How much do the electrons of Po⁷⁷⁺ repel?

Po⁷⁷⁺ (nitrogen-like polonium) has 7 electrons and a fixed nucleus, with H = Σᵢ(−½∇ᵢ² − 84/rᵢ) + W (continuum, nonrelativistic, atomic units), where W sums 1/rᵢⱼ over 21 pairs. Bound ⟨W⟩ and ⟨Σ1/rᵢ⟩ in an exact ground state, of energy E.

Bounds are rounded outwards (lower ones down, upper ones up). The gap and percentages come from the printed numbers.

The Hartree–Fock determinant 1s² 2s² 2p³ ⁴S° gives E ≤ −11105.2. So for any number t, a lower bound L on H + tW gives, in the ground state, t⟨W⟩ ≥ L − E ≥ L + 11105.2. Smearing the 7 electrons to Gaussians of width s lowers their repulsion, and their difference from a screening charge (charges q shaped like exp(−r²/a²)) has a positive Coulomb energy. Dropping that square gives Onsager's inequality W ≥ Σᵢu(rᵢ) − D, with u(r) = maxₛ[Σq erf(r/√(a² + s²))/r − 1/(√(2π)s)] and D = ΣΣqq′/√(π(a² + a′²)). That leaves independent electrons, whose lowest levels we add up. At t = 0, (q, a) = (1.4, 0.017), (2.32, 0.041), (3.26, 0.079) gives D ≤ 394.23 (the unrounded sum of self-energies near 46.0, 52.4, 53.7 and cross terms near 82.6, 63.7, 95.9). At a few radii, with one term for each Gaussian and the smeared electron's self-energy last, adding the terms as rounded:

r | best s | u(r) | screened charge 84 − ru
0.01 | 0.013 | 69 + 60 + 46 − 31 = 144 | 82.6
0.02 | 0.016 | 54 + 56 + 45 − 25 = 130 | 81.4
0.05 | 0.029 | 27.0 + 39.0 + 39.1 − 13.8 = 91.3 | 79.4
0.1 | 0.053 | 13.8 + 22.4 + 28.1 − 7.5 = 56.8 | 78.3
0.2 | 0.11 | 6.9 + 11.4 + 15.7 − 3.6 = 30.4 | 77.9

Lower bounds on the filled levels of −½∇² − 84/r + u are 1s² −3395.65, 2s² −804.82, 2p³ −795.72, so E ≥ −10788.10 − 394.23 ≥ −11182.4. That gap, 77.2 or 0.70% of the upper bound's size, gets divided by t, so t can't be small, while a large t distorts the atom.

The ground state's kinetic energy is |E| (virial theorem), so rescaling it gives the sharper 2|E| − t⟨W⟩ ≤ 2√(|E||L|). As |E| − √(|E||L|) grows with |E| here, 11105.2 may stand for |E|. The table shows both versions.

t | L | ⟨W⟩, plain | ⟨W⟩, rescaled
−1 | −11466.0 | ≤ 361 | ≤ 358
−0.95 | −11451.7 | ≤ 365 | ≤ 362
−0.7 | −11380.3 | ≤ 393 | ≤ 391
−0.5 | −11323.4 | ≤ 437 | ≤ 435
−0.2 | −11238.6 | ≤ 667 | ≤ 666
1 | −10905.3 | ≥ 199 | ≥ 200
2 | −10635.0 | ≥ 235 | ≥ 237
3 | −10371.6 | ≥ 244 | ≥ 248
5 | −9865.9 | ≥ 247 | ≥ 255
7 | −9389.2 | ≥ 245 | ≥ 255
10 | −8732.1 | ≥ 237 | ≥ 251

At t = −1, the repulsion is gone, and L = −84²(2/2 + 5/8). Hence ⟨W⟩ ≤ 2(11105.2 − √(11105.2 × 11466.0))/(−1) ≤ 358.

At t = 5, with u and D multiplied by 6, (q, a) = (1.57, 0.019), (2.15, 0.047), (3.26, 0.094) gives 6D ≤ 2080.22 (the unrounded sum of self-energies near 311, 235, 271 and cross terms near 451, 361, 452) and, per electron, the lower bounds 1s² −2807.82, 2s² −460.27, 2p³ −416.48, so H + tW ≥ −7785.62 − 2080.22 ≥ −9865.9. Hence ⟨W⟩ ≥ 2(11105.2 − √(11105.2 × 9865.9))/5 ≥ 255.

So 255 ≤ ⟨W⟩ ≤ 358, around the determinant's 356. The width is 29% of that value and 1.3 times the energy gap, and rescaling removed 9.6% of the plain interval. The virial theorem also gives 84⟨Σ1/rᵢ⟩ = ⟨W⟩ + 2|E|, so ⟨Σ1/rᵢ⟩ is between (255 + 22210.4)/84 ≥ 267.4 and (358 + 22364.8)/84 ≤ 270.6. The determinant has 2 × 83.57 + 2 × 20.32 + 3 × 20.29 ≈ 268.7, subshell by subshell. The ratio of repulsion to nuclear attraction, ⟨W⟩/(⟨W⟩ + 2|E|), lies between 0.011 and 0.016.